Kerr modes with hopping on an open chain of three sites

The a are boson annihilation operators, with no limit on the numbers n = a†a. Enclose the lowest eigenvalue E₀ of
  (a) H = 4a₁†a₁ + 4a₂†a₂ + 4a₃†a₃ + a₁†²a₁² + 2a₂†²a₂² + a₃†²a₃² − (4a₂†a₁ + 2a₁² + 4a₃†a₂ + 4a₂² + 2a₃² + h.c.)
  (b) H = a₁†a₁ + a₃†a₃ + a₁†²a₁² + a₂†²a₂² + a₃†²a₃² − (2a₂†a₁ + 12a₁² + 2a₃†a₂ + 2a₂² + 12a₃² + h.c.)
  (c) H = −8a₂†a₂ − 4a₃†a₃ + a₁†²a₁² + 3a₂†²a₂² + 3a₃†²a₃² − (3a₂†a₁ + 3a₁² + 6a₃†a₂ + 3a₂² + 3a₃² + h.c.)
  (d) H = −4a₁†a₁ + 6a₂†a₂ − 4a₃†a₃ + 2a₁†²a₁² + 2a₂†²a₂² + 2a₃†²a₃² − (6a₂†a₁ + 3a₁² + 6a₃†a₂ + 3a₂² + 3a₃² + h.c.)

Bounds are rounded outwards (lower ones down, upper ones up). Percentages come from the rounded numbers as printed.

(a) With |A|² = A†A, put each term that changes the n's into a square:
  (1/5)|5a₁ − 4a₂|² = 5a₁†a₁ + (16/5)a₂†a₂ − (4a₂†a₁ + h.c.)
  4|a₂ − a₃|² = 4a₂†a₂ + 4a₃†a₃ − (4a₃†a₂ + h.c.)
  (1/5)|−5 + 2a₁²|² = 5 + (4/5)a₁†²a₁² − (2a₁² + h.c.)
  (1/11)|−11 + 4a₂²|² = 11 + (16/11)a₂†²a₂² − (4a₂² + h.c.)
  |−2 + a₃²|² = 4 + a₃†²a₃² − (2a₃² + h.c.)
Since a†²a² = n(n − 1), what is left is −20 and a function of each whole number n:
  (1/5)n₁(n₁ − 1) − n₁ ≥ −9/5, at n₁ = 3
  (6/11)n₂(n₂ − 1) − (16/5)n₂ ≥ −348/55, at n₂ = 3
  nothing on site 3
The squares are nonnegative, so adding all this gives E₀ ≥ −1547/55 ≥ −28.1273.

For an upper bound, take coherent states with α = (1.4, 1.6, 1.4), which replace each a and a† by its α. Then ⟨H⟩ = 4·1.96 + 4·2.56 + 4·1.96 + 3.8416 + 2·6.5536 + 3.8416 − 8·2.24 − 4·1.96 − 8·2.24 − 8·2.56 − 4·1.96 = −25.2896.

Hence −28.1273 ≤ E₀ ≤ −25.2896, a gap of 11% of the trial energy's depth below the vacuum (at 0). Numerically (uncertified) E₀ ≈ −25.6784, so the lower bound has 86% of the slack.

(b) Take
  |a₁ − 2a₂|² = a₁†a₁ + 4a₂†a₂ − (2a₂†a₁ + h.c.)
  |2a₂ − a₃|² = 4a₂†a₂ + a₃†a₃ − (2a₃†a₂ + h.c.)
  |−12 + a₁²|² = 144 + a₁†²a₁² − (12a₁² + h.c.)
  (1/3)|−6 + a₂²|² = 12 + (1/3)a₂†²a₂² − (2a₂² + h.c.)
  |−12 + a₃²|² = 144 + a₃†²a₃² − (12a₃² + h.c.)
What is left is −300 and
  nothing on site 1
  (2/3)n₂(n₂ − 1) − 8n₂ ≥ −28, at n₂ = 6
  nothing on site 3
So E₀ ≥ −328.

For an upper bound, take coherent states with α = (3.5, 2, 3.5). Then ⟨H⟩ = 12.25 + 12.25 + 150.0625 + 16 + 150.0625 − 4·7 − 24·12.25 − 4·7 − 4·4 − 24·12.25 = −319.375.

Hence −328 ≤ E₀ ≤ −319.375, a gap of 2.7% of the trial energy's depth below the vacuum (at 0).

(c) Take
  3|a₁ − a₂|² = 3a₁†a₁ + 3a₂†a₂ − (3a₂†a₁ + h.c.)
  6|a₂ − a₃|² = 6a₂†a₂ + 6a₃†a₃ − (6a₃†a₂ + h.c.)
  (1/6)|−9 + 2a₁²|² = 27/2 + (2/3)a₁†²a₁² − (3a₁² + h.c.)
  (3/14)|−7 + 2a₂²|² = 21/2 + (6/7)a₂†²a₂² − (3a₂² + h.c.)
  (3/10)|−5 + 2a₃²|² = 15/2 + (6/5)a₃†²a₃² − (3a₃² + h.c.)
What is left is −63/2 and
  (1/3)n₁(n₁ − 1) − 3n₁ ≥ −25/3, at n₁ = 5
  (15/7)n₂(n₂ − 1) − 17n₂ ≥ −296/7, at n₂ = 4
  (9/5)n₃(n₃ − 1) − 10n₃ ≥ −96/5, at n₃ = 3
So E₀ ≥ −101.3191.

For an upper bound, take coherent states with α = (2, 2, 1.6). Then ⟨H⟩ = −8·4 − 4·2.56 + 16 + 3·16 + 3·6.5536 − 6·4 − 6·4 − 12·3.2 − 6·4 − 6·2.56 = −84.3392.

Hence −101.3191 ≤ E₀ ≤ −84.3392, a gap of 20% of the trial energy's depth below the vacuum (at 0).

(d) Take
  6|a₁ − a₂|² = 6a₁†a₁ + 6a₂†a₂ − (6a₂†a₁ + h.c.)
  6|a₂ − a₃|² = 6a₂†a₂ + 6a₃†a₃ − (6a₃†a₂ + h.c.)
  (3/4)|−4 + a₁²|² = 12 + (3/4)a₁†²a₁² − (3a₁² + h.c.)
  |−3 + a₂²|² = 9 + a₂†²a₂² − (3a₂² + h.c.)
  (3/4)|−4 + a₃²|² = 12 + (3/4)a₃†²a₃² − (3a₃² + h.c.)
What is left is −33 and
  (5/4)n₁(n₁ − 1) − 10n₁ ≥ −25, at n₁ = 4
  n₂(n₂ − 1) − 6n₂ ≥ −12, at n₂ = 3
  (5/4)n₃(n₃ − 1) − 10n₃ ≥ −25, at n₃ = 4
So E₀ ≥ −95.

For an upper bound, take coherent states with α = (2, 1.8, 2). Then ⟨H⟩ = −4·4 + 6·3.24 − 4·4 + 2·16 + 2·10.4976 + 2·16 − 12·3.6 − 6·4 − 12·3.6 − 6·3.24 − 6·4 = −81.4048.

Hence −95 ≤ E₀ ≤ −81.4048, a gap of 17% of the trial energy's depth below the vacuum (at 0).